Counting the levels of a Jaffe halo

In the continuum in three dimensions, H = −½∇² + V(r) (ħ = 1, unit mass), with V(r) = −0.5 ln(1 + 1/r). For E = −0.002, −0.004 and −0.008, limit the number N(ℓ) of levels below E with angular momentum ℓ, and the total Σ(2ℓ + 1)N(ℓ).

Limits and their constants are rounded outwards to the digits shown (lower ones down, upper ones up), before being turned into whole counts. The tables' limits and the percentages come from the printed numbers.

In t = ln r, N(ℓ) counts the levels of −d²/dt² − q below −λ², where λ = ℓ + ½ and q = r²(E − V)/0.5. At E = −0.002, q = r²(ln(1/r + 1) − 0.004), which peaks at r ≈ 120 and vanishes at 250. As q ≤ 62.01 ≤ 8.5², only ℓ ≤ 7 can count (Hardy). Each nodal interval needs its own share of ∫q₊^p dt, where q₊ = max(q, 0) (Bargmann for p = 1, otherwise Glaser–Martin–Grosse–Thirring):
∫q₊ dt ≈ 121.99, times 1/2, gives N ≤ 60.995/λ
∫q₊² dt ≈ 5087.8, times 3/16, gives N ≤ 954.0/λ³
∫q₊⁴ dt ≈ 1.3442×10⁷, times 945/8192, gives N ≤ 1551000/λ⁷
∫√q₊ dt ≈ 23.543, times 2/π, gives N ≤ 14.99, as V is monotonic (Calogero–Cohn)
Solvable wells in t, with y ∝ r^b, give both limits. Morse's c + A(2y − y²) has ⌈(√A − √(λ² − c))/|b| − ½⌉ levels. A negative count means none. Interval arithmetic proves:
(a) Aimed at ℓ = 0, y = r/120 allows q ≥ −0.46 + 60(2y − y²), so N ≥ ⌈7.245 − √(λ² + 0.46)⌉.
(b) Aimed at ℓ = 0, y = r/140 allows q ≤ 68(2y − y²), so N ≤ ⌈7.747 − λ⌉.
The table has the three integral limits that depend on λ, which are to be rounded down, and the lettered ones, which are to be rounded up. Then come the range that all the limits prove, Calogero and Cohn's included, and the true N from a validated node count.
ℓ | p=1 | p=2 | p=4 | (a) | (b) | proved | N
0 | 121.99 | 7640 | 199000000 | 6.40 | 7.25 | 7–8 | 7
1 | 40.7 | 283 | 90800 | 5.59 | 6.25 | 6–7 | 6
2 | 24.4 | 61.1 | 2550 | 4.65 | 5.25 | 5–6 | 5
3 | 17.5 | 22.3 | 242 | 3.67 | 4.25 | 4–5 | 4
4 | 13.6 | 10.5 | 41.6 | 2.69 | 3.25 | 3–4 | 3
5 | 11.1 | 5.74 | 10.2 | 1.70 | 2.25 | 2–3 | 2
6 | 9.39 | 3.48 | 3.17 | 0.70 | 1.25 | 1–2 | 1
7 | 8.14 | 2.27 | 1.17 | −0.29 | 0.25 | 0–1 | 0
The total, 140, is bracketed by 7 + 18 + 25 + 28 + 27 + 22 + 13 = 140 and 8 + 21 + 30 + 35 + 36 + 33 + 26 + 15 = 204. For ℓ ≤ 7, Bargmann alone allows 955, and all the integrals 423. Numerically, as λ rises from ½, N drops at λ ≈ 1.24, 2.31, 3.33, 4.35, 5.36, 6.37 and 7.37. These have Σλ ≈ 30.33 and Σλ³ ≈ 946.3, which are 50% and 99% of their Lieb–Thirring limits, 60.995 and 954.0.

At E = −0.004, q = r²(ln(1/r + 1) − 0.008), which peaks at r ≈ 62 and vanishes at 125. As q ≤ 30.76 ≤ 6.5², only ℓ ≤ 5 can count. The integrals are about 59.834, 1243.5, 809690 and 16.269, so N ≤ 29.92/λ, 233.2/λ³, 93410/λ⁷ and 10.36.
(a) Aimed at ℓ = 0, y = r/62 allows q ≥ −0.47 + 31(2y − y²), so N ≥ ⌈5.067 − √(λ² + 0.47)⌉.
(b) Aimed at ℓ = 4, y = r/62 allows q ≤ 0.84 + 30(2y − y²), so N ≤ ⌈4.978 − √(λ² − 0.84)⌉ for λ² > 0.84.
(c) Aimed at ℓ = 0, y = r/68 allows q ≤ 33(2y − y²), so N ≤ ⌈5.245 − λ⌉.
ℓ | p=1 | p=2 | p=4 | (a) | (b) | (c) | proved | N
0 | 59.9 | 1870 | 12000000 | 4.21 | none | 4.75 | 5 | 5
1 | 19.95 | 69.1 | 5470 | 3.41 | 3.80 | 3.75 | 4 | 4
2 | 11.97 | 14.93 | 154 | 2.47 | 2.66 | 2.75 | 3 | 3
3 | 8.55 | 5.44 | 14.6 | 1.50 | 1.61 | 1.75 | 2 | 2
4 | 6.65 | 2.56 | 2.50 | 0.51 | 0.58 | 0.75 | 1 | 1
5 | 5.44 | 1.41 | 0.62 | −0.48 | −0.44 | −0.25 | 0 | 0
The total is exactly 5 + 12 + 15 + 14 + 9 = 55.

At E = −0.008, q = r²(ln(1/r + 1) − 0.016), which peaks at r ≈ 31 and vanishes at 62.0. As q ≤ 15.14 ≤ 4.5², only ℓ ≤ 3 can count. The integrals are about 28.929, 297.53, 47044 and 11.127, so N ≤ 14.47/λ, 55.79/λ³, 5427/λ⁷ and 7.09.
(a) Aimed at ℓ = 2, y = r/31 allows q ≥ −0.89 + 16(2y − y²), so N ≥ ⌈3.500 − √(λ² + 0.89)⌉.
(b) Aimed at ℓ = 0, y = r/29 allows q ≥ −0.31 + 14(2y − y²), so N ≥ ⌈3.241 − √(λ² + 0.31)⌉.
(c) Aimed at ℓ = 2, y = r/31 allows q ≤ 0.18 + 15(2y − y²), so N ≤ ⌈3.373 − √(λ² − 0.18)⌉.
(d) Aimed at ℓ = 0, y = r/34 allows q ≤ 16(2y − y²), so N ≤ ⌈3.500 − λ⌉.
ℓ | p=1 | p=2 | p=4 | (a) | (b) | (c) | (d) | proved | N
0 | 28.94 | 447 | 695000 | 2.43 | 2.49 | 3.11 | 3.00 | 3 | 3
1 | 9.65 | 16.6 | 318 | 1.72 | 1.64 | 1.94 | 2.00 | 2 | 2
2 | 5.79 | 3.58 | 8.90 | 0.82 | 0.67 | 0.91 | 1.00 | 1 | 1
3 | 4.14 | 1.31 | 0.85 | −0.13 | −0.31 | −0.10 | 0.00 | 0 | 0
The total is exactly 3 + 6 + 5 = 14.